Exact dimer ground states of a spin-½ chain with two dimers per cell

Each cell n ∈ ℤ has spins aₙ, bₙ, cₙ and dₙ of length ½ (ħ = 1), in that order. With Tₙ = aₙ + bₙ and Uₙ = cₙ + dₙ,

H = D + λV, D = Σₙ [0.5 Tₙ² + Uₙ²], V = Σₙ [cₙ·Tₙ₊₁ − dₙ·Tₙ + aₙ₊₁·Uₙ].

Singlets on these dimers have energy 0. Bracket the range −λ₋ ≤ λ ≤ λ₊ in which no state is lower.

Bounds are rounded outwards (lower ones down, upper ones up), but values after ≈ are rounded to the nearest. Percentages come from the printed bounds.

If C is a spin, or a sum of spins, outside a dimer of total spin T, and has length at most ℓ, then −r T²/2 ≤ C·T ≤ ℓ T²/2, with r = 1 for ℓ = ½ and ℓ + 1 otherwise, the triplet being the worst case. H ≥ 0 as long as each dimer's term in D pays for its terms in λV.

For λ > 0, the terms of V, grouped by dimer, obey cₙ₋₁·Tₙ − dₙ·Tₙ ≥ −(1 + 1/2) Tₙ²/2 and aₙ₊₁·Uₙ ≥ −Uₙ²/2, so λ₊ ≥ 2/3. H is also the sum of the translates of

0.24 T₁² + 0.26 T₂² + U₁² + λ[c₁·T₂ − d₁·T₁ + a₂·U₁],

which on a₁…b₂ first turns negative at |λ| = 1.2600 for total spin 0, 1.0874 for 1 and 1.0835 for 2 (and no sooner for any other), so λ₊ ≥ 1.083.

Any state with ⟨λV⟩ < 0 wins once |λ| > ⟨D⟩/|⟨V⟩|. Trial states that gained little or nothing are left out. As a product state that repeats every two cells, couple c₁ with a₂ to a singlet, so that ⟨c₁·a₂⟩ = −3/4; couple d₂ + a₃ (spin 1) with c₂ to total spin ½, pointing up, so that, for example, ⟨c₂·d₂⟩ = −1/2, ⟨dᶻ₂⟩ = 1/3 and ⟨cᶻ₂⟩ = −1/6; point b₁, d₁, b₂ up. Per cell this has ⟨D⟩ = 11/6 and ⟨V⟩ = −35/24, so λ₊ ≤ 44/35 ≈ 1.2571. The best state of a finite run, with singlets elsewhere, gives λ₊ ≤ 1.2458 on c₁…b₃ (total spin 1), 1.1937 on c₁…d₃ (2) and 1.1841 on c₁…b₄ (2). Matrix-product states of bond dimension χ give λ₊ ≤ 1.9344/1.7094 ≤ 1.1317 (χ = 4) and 1.7797/1.5875 ≤ 1.1211 (χ = 8). Sharing each term among its copies in a cluster, equally or optimally, gives these lower bounds on λ₊:

best cluster tried of each length | equal shares | optimized | short of 1.1211 by | time
a₁…b₂ | 1.069 | 1.083 | 3.4% | 0.04 s
c₁…a₃ | 1.044 | 1.097 | 2.1% | 0.06 s
c₁…b₃ | 1.012 | 1.110 | 0.99% | 0.05 s
b₁…b₃ | 1.012 | 1.110 | 0.99% | 0.08 s
c₁…d₃ | 0.982 | 1.1115 | 0.86% | 0.3 s
c₁…a₄ | 1.069 | 1.1139 | 0.64% | 0.8 s
c₁…b₄ | 1.055 | 1.1162 | 0.44% | 4 s

So 1.1162 ≤ λ₊ ≤ 1.1211. The lower bound comes from the row c₁…b₄, and the upper from the state with χ = 8, by separate certificates that are not printed.

For λ < 0, the terms of −V, grouped by dimer, obey dₙ·Tₙ − cₙ₋₁·Tₙ ≥ −(1 + 1/2) Tₙ²/2 and −aₙ₊₁·Uₙ ≥ −(1/2) Uₙ²/2, so λ₋ ≥ 2/3. H is also the sum of the translates of

0.375 T₁² + 0.125 T₂² + U₁² + λ[c₁·T₂ − d₁·T₁ + a₂·U₁],

which on a₁…b₂ first turns negative at |λ| = 2.1725 for total spin 0, 1.2466 for 1, 1.2330 for 2 and 6.0000 for 3, so λ₋ ≥ 1.233.

As a product state that repeats every cell, couple b₁ + c₁ (spin 1) with d₁ to total spin ½, pointing up, so that, for example, ⟨b₁·d₁⟩ = −1/2, ⟨bᶻ₁⟩ = 1/3 and ⟨dᶻ₁⟩ = −1/6; point a₁ up. Per cell this has ⟨D⟩ = 17/12 and ⟨V⟩ = 17/18, so λ₋ ≤ 3/2. Finite runs give λ₋ ≤ 1.4017 on c₁…d₃ (total spin 2) and 1.3804 on c₁…b₄ (2). Matrix-product states give λ₋ ≤ 1.8585/1.4389 ≤ 1.2917 (χ = 4) and 1.6911/1.3256 ≤ 1.2758 (χ = 8). Clusters give these lower bounds on λ₋:

best cluster tried of each length | equal shares | optimized | short of 1.2758 by | time
a₁…b₂ | 1.231 | 1.233 | 3.4% | 0.02 s
a₁…c₂ | 1.231 | 1.233 | 3.4% | 0.03 s
a₁…d₂ | 1.122 | 1.253 | 1.8% | 0.05 s
a₁…a₃ | 1.110 | 1.258 | 1.4% | 0.07 s
c₁…d₃ | 1.197 | 1.262 | 1.1% | 0.2 s
c₁…a₄ | 1.195 | 1.264 | 0.92% | 0.8 s
a₁…d₃ | 1.173 | 1.2662 | 0.75% | 4 s

So 1.2662 ≤ λ₋ ≤ 1.2758. The lower bound comes from the row a₁…d₃, and the upper from the state with χ = 8, by separate certificates that are not printed.